The second electron miniband of a CdTe/CdMgTe superlattice with three layers in 7.8 nm

At zero in-plane momentum, an electron's envelope u(z) has H = −(d/dz) p (d/dz) + V, with p = (38.1/m) meV nm² for a relative mass m. These model layers repeat without end:

layer | material | d (nm) | V (meV) | m
1 | Cd0.7Mg0.3Te | 0.8 | 360 | 0.12
2 | CdTe | 5 | 0 | 0.1
3 | Cd0.9Mg0.1Te | 2 | 120 | 0.11

Enclose miniband 2 for all Bloch vectors, in meV.

All bounds are rounded outwards (lower ones down, upper ones up). Widths, gaps and percentages come from the printed bounds.

A free (Neumann) cut lets u jump, so it can only lower the levels. A hard (Dirichlet) one forces u = 0, and can only raise them. Neither leaves any dependence on the Bloch vector. Cutting all three interfaces leaves boxes with levels V + p(jπ/d)², from j = 0 if free and j = 1 if hard. Here p ≈ 317.5, 381.0, 346.36 and pπ²/d² ≈ 4896, 150.4, 854.6. Rounded outwards, the free levels start 0, 120, 150 and the hard ones 151, 602, 975.

Each level is certified by a count. A layer's solution with end values u and w gives ⟨H − E⟩ = a(u² + w²) − 2buw, where q = √(|E − V|/p), a = pq cot qd and b = pq/sin qd (hyperbolic if E < V). Adding these forms gives an exact Schur complement, a cyclic matrix in which neighbouring interfaces couple by −b (the last by +b if u is antiperiodic). So the levels below E number Σ ⌊qd/π⌋, over layers with E > V, plus that matrix's negative pivots (Wittrick–Williams).

By Floquet theory the bottom of miniband 2 is the second antiperiodic level. At E = 167.8, with p and q unrounded in the later columns:

layer | E − V | q | qd | a | b
1 | −192.2 | 0.7780 | 0.622 | 446.852 | 372.361
2 | 167.8 | 0.6636 | 3.318 | 1416.718 | −1439.104
3 | 47.8 | 0.3715 | 0.743 | 140.077 | 190.205

From the interface before layer 1, the diagonal is 586.929, 1863.570, 1556.795 and the corner entry 190.205. These rounded entries have pivots 587, 1627, 0.14, of the same signs as the exact ones, so the count is 1 + 0 = 1 and the bottom is above 167.8.

The top of miniband 2 is the second periodic level. At E = 273:

layer | E − V | q | qd | a | b
1 | −87 | 0.5235 | 0.419 | 419.81 | 385.51
2 | 273 | 0.8465 | 4.232 | 167.89 | −363.59
3 | 153 | 0.6646 | 1.329 | 56.71 | 237.09

From the interface before layer 1, the diagonal is 476.52, 587.70, 224.60 and the corner entry −237.09. These rounded entries have pivots 477, 276, −0.35, of the same signs as the exact ones, so the count is 1 + 1 = 2 and the top is below 273.

Bisecting on the same count gives the levels for each choice of cut:

cut at | bottom ≥ | top ≤ | excess over the last row's width | time
every interface | 120 | 602 | 359% | –
middle of layer 1 only | 167.6 | 279.0 | 6.0% | 54 ms on average
middle of layer 2 only | 73 | 288 | 105% | –
middle of layer 3 only | 167 | 294 | 21% | –
no cut | 167.82 | 272.92 | – | 45 ms

With no cut, the bottom is also at most 167.83 and the top at least 272.91, so the width lies in [105.08, 105.10]. Miniband 1 ends in [69.38, 69.39], so the gap below lies in [98.43, 98.45]. Miniband 3 starts in [347.02, 347.03], so the gap above lies in [74.10, 74.12].